Sturmian bounds for H₈⁷⁺ as a piece of the triangular lattice

Nuclei 1–8, each of charge 1, are fixed in the xy plane at (0,2), (1,1), (2,0), (2,2), (3,3), (3,5), (4,4) and (5,3), with x in units of 0.25 and y in units of 0.25√3. An electron in ℝ³, at distances r₁, …, r₈ from them, has H = −½Δ − 1/r₁ − … − 1/r₈ in atomic units. We enclose its ground energy E.

Bounds are rounded outwards (lower ones down, upper ones up), and the ratios Mv/v up for E's lower bound and down for its upper one. Gaps and percentages of −E come from the printed bounds.

The point group C₂h makes the sites within {1,8}, {2,7}, {3,6} and {4,5} equivalent. The table gives the distances Rᵢⱼ, the potential of the other charges Zⱼ, and ⟨H⟩ (rounded up) in each nucleus's own 1s orbital. Distances, overlaps and matrices are shown rounded, but used unrounded.
site | to 1 | to 2 | to 3 | to 4 | to 5 | to 6 | to 7 | to 8 | Σ Zⱼ/Rᵢⱼ | 1s energy
1 | 0 | 0.5 | 1 | 0.5 | 0.866 | 1.5 | 1.32 | 1.32 | 8.33 | −5.64
2 | 0.5 | 0 | 0.5 | 0.5 | 1 | 1.80 | 1.5 | 1.32 | 8.98 | −5.64
3 | 1 | 0.5 | 0 | 0.866 | 1.32 | 2.18 | 1.80 | 1.5 | 6.59 | −5.06
4 | 0.5 | 0.5 | 0.866 | 0 | 0.5 | 1.32 | 1 | 0.866 | 10.1 | −6.09
Site 4 gives E ≤ −6.09, and merging all 8 units of charge gives E ≥ −32.

In the inner product of −½Δ + k²/2, k/rᵢ = Σₙ Pᵢₙ/n, where Pᵢₙ projects on the n² Sturmians of shell n about site i (hydrogen orbitals, all with exponent k). So H ≥ −k²/2 exactly when K = Σ ZᵢPᵢₙ/n is at most k (Birman–Schwinger). Past shell N, replacing 1/n by 1/(N+1) raises K and gives a lower bound on E, while replacing it by 0 gives an upper bound. As Σₙ Pᵢₙ = 1, either leaves a finite matrix.

For N = 1, K ≤ 4 + ½Σ ZᵢPᵢ₁, and that sum's nonzero eigenvalues are those of Mᵢⱼ = S(Rᵢⱼ)Zⱼ, with the overlap S(R) = (1+kR)e^(−kR). For a positive v, the top one lies between the least and greatest (Mv)ᵢ/vᵢ (Collatz–Wielandt). At k = 5, S(0.5) = 0.287, S(0.866) = 0.070, S(1) = 0.040, S(1.32) = 0.010, S(1.5) = 0.0047, S(1.80) = 0.0012 and the rest are under 0.0005. Here are M, with its columns summed over equivalent sites, and a v:
M | 1,8 | 2,7 | 3,6 | 4,5 | v | Mv/v
1 | 1.010 | 0.298 | 0.045 | 0.357 | 2 | 1.867
2 | 0.298 | 1.005 | 0.289 | 0.328 | 2 | 1.939
3 | 0.045 | 0.289 | 1.000 | 0.080 | 1 | 1.909
4 | 0.357 | 0.328 | 0.080 | 1.287 | 3 | 1.771
So K ≤ 4 + 1.939/2 ≤ 5, and E ≥ −12.5.
For the upper bound, K ≥ Σ ZᵢPᵢ₁. At k = 2.95, S(0.5) = 0.566, S(0.866) = 0.276, S(1) = 0.207, S(1.32) = 0.099, S(1.5) = 0.065, S(1.80) = 0.031 and S(2.18) = 0.012. Here are M, with its columns summed over equivalent sites, and a v:
M | 1,8 | 2,7 | 3,6 | 4,5 | v | Mv/v
1 | 1.099 | 0.665 | 0.272 | 0.842 | 3 | 3.068
2 | 0.665 | 1.065 | 0.597 | 0.773 | 3 | 3.158
3 | 0.272 | 0.597 | 1.012 | 0.375 | 2 | 3.065
4 | 0.842 | 0.773 | 0.375 | 1.566 | 4 | 2.965
So K reaches 2.965 ≥ 2.95, and E ≤ −4.35125.

More shells, with k tuned, give these bounds in interval arithmetic. Only functions invariant under C₂h are needed, as the ground state is positive.
N | functions | tail 8/(N+1) | lower | upper | gap/(−E) | time
1 | 4 | 4 | −12.2 | −4.5 | 87% | 20 ms
2 | 16 | 8/3 | −9.55 | −6.77 | 31% | 10 ms
3 | 40 | 2 | −9.06 | −8.12 | 11% | 20 ms
4 | 80 | 8/5 | −8.95 | −8.65 | 3.4% | 20 ms
6 | 224 | 8/7 | −8.908 | −8.852 | 0.63% | 50 ms
8 | 480 | 8/9 | −8.900 | −8.881 | 0.21% | 0.2 s
12 | 1456 | 8/13 | −8.8961 | −8.8915 | 0.052% | 1.6 s
13 | 1820 | 4/7 | −8.8958 | −8.8921 | 0.042% | 2.9 s
From N = 8 to 13 the gap falls like N^−3.4. The upper bound passes site 4's −6.09 by N = 2. An uncertified Ritz calculation in 380 Gaussians gives −8.8940.

A cut only misprices the weight beyond it. Here, uncertified, are the N = 13 trial state's weights ⟨Pᵢₙ⟩ in percent, the Gaussians' ⟨1/rᵢ⟩ = −∂E/∂Zᵢ, and the same derivative of the N = 2 lower bound.
site | n=1 | 2 | 3 | 4 | 5 | n>5 | ⟨1/rᵢ⟩ | at N=2
1 | 21.4 | 39.2 | 25.6 | 9.0 | 2.6 | 2.2 | 1.46 | 1.69
2 | 21.2 | 33.9 | 25.6 | 12.1 | 4.0 | 3.2 | 1.41 | 1.72
3 | 5.1 | 20.0 | 32.8 | 24.5 | 10.1 | 7.5 | 0.975 | 1.27
4 | 49.8 | 35.0 | 12.2 | 1.7 | 0.7 | 0.6 | 1.99 | 2.18
So ⟨−½Δ⟩ ≈ −8.894 + 2×1.46 + 2×1.41 + 2×0.975 + 2×1.99 ≈ 2.8. Cutting only some sites from 8 shells to 2 drops the lower bound from −8.900 to −9.187 for {3,6} (3.2% of −E), −9.029 for {2,7} (1.5%), −8.993 for {1,8} (1.0%) and −8.923 for {4,5} (0.26%).

Changing the charge of {2,7}, at N = 8:
charge | E
0.25 | [−6.852, −6.840]
0.5 | [−7.520, −7.506]
0.75 | [−8.202, −8.187]
1 | [−8.900, −8.881]
1.25 | [−9.615, −9.592]
1.5 | [−10.349, −10.318]
E is concave in it, with slope −2⟨1/r₂⟩. So the chords from 1 to 0.5 and 1.25 prove 1.3 ≤ ⟨1/r₂⟩ ≤ 1.47.